Proving the ground-state spin of a linear bridge between formally e_g² and e_g³ ions as the hopping varies

The cluster has five orbitals and seven electrons, with model parameters in eV:
- ion A: orbitals z² and x²−y² at ε = −4.4, with x²−y² raised by 0.5; U = 4, J = 0.8
- ligand L: orbital z at ε = −4; U = 4
- ion B: orbitals z² and x²−y² at ε = −5, with x²−y² raised by 0.5; U = 4, J = 0.8
Each atom has Σ εᵢnᵢ + U Σ nᵢ↑nᵢ↓, plus Kanamori's (U − 5J/2)nᵢnⱼ − 2J Sᵢ·Sⱼ + J(c†ᵢ↑c†ᵢ↓cⱼ↓cⱼ↑ + h.c.) for each pair of its orbitals. The hopping −t Σσ (c†ᵢσ cⱼσ + h.c.) has t = 1 for A(z²)–L(z) and B(z²)–L(z).

Let H(λ) be this Hamiltonian with every hopping multiplied by λ. E(S) is the finite model's lowest energy with seven electrons and total spin S. Which spin is lowest at each point of 1 ≤ λ ≤ 2?

Lower bounds are rounded down, intervals where the spin is proved are rounded inwards, and those that contain a crossing outwards. Percentages come from the printed intervals.

Values on a grid prove nothing in between, but each E is a minimum of functions linear in λ, and so is concave. It therefore lies above the chord through any two lower bounds, between their points, and below the straight line ⟨H(λ)⟩ of any one trial state, whose slope is that state's hopping energy per unit λ. The lower bounds below come from verified Cholesky factorizations (the numbers of multiplets are 40 for S = 1/2 and 10 for S = 3/2; 0.07 s in all), and the lines from the lowest state at each point, rounded upwards.

λ | E(1/2) ≥ | line above E(1/2) | E(3/2) ≥ | line above E(3/2)
1 | −17.7090 | −16.737 − 0.9719λ | −17.7783 | −16.6837 − 1.0944λ
1.4 | −18.2034 | −15.4875 − 1.9398λ | −18.2514 | −16.5037 − 1.2482λ
1.46 | −18.3212 | −15.4194 − 1.9874λ | −18.3267 | −16.4844 − 1.2617λ
2 | −19.4862 | −14.8954 − 2.2953λ | −19.0307 | −16.3617 − 1.3344λ

The lines above E(3/2) from λ = 1 and 1.4 meet at λ ≈ 1.17035, at a height of −17.9645. The rival chord, under E(1/2), is at −17.9196 there and clears both ends too, so S = 3/2 on that whole interval. Between λ = 1.46 and 2, the chord under E(1/2) minus the line −16.4844 − 1.2617λ above E(3/2) goes from 0.005282 to −0.4784, which gives S = 3/2 from 1.46 up to 1.4658. The points were chosen one at a time, each near the middle of a long stretch that was still open. Using every interval's chords and the lines from its two ends, they decide this much:

point added | proved | share of the range left open
1 and 2 | S = 3/2 on (1, 1.1); S = 1/2 on (1.57, 2) | 47%
1.4 | S = 3/2 on (1, 1.453); S = 1/2 on (1.476, 2) | 2.3%
1.46 | S = 3/2 on (1, 1.4658); S = 1/2 on (1.4684, 2) | 0.26%

The quartet and the doublet cross somewhere in 1.4658 ≤ λ ≤ 1.4684. At λ = 1.46 their lines' slopes are −1.2617 and −1.9874, so raising λ favours the doublet.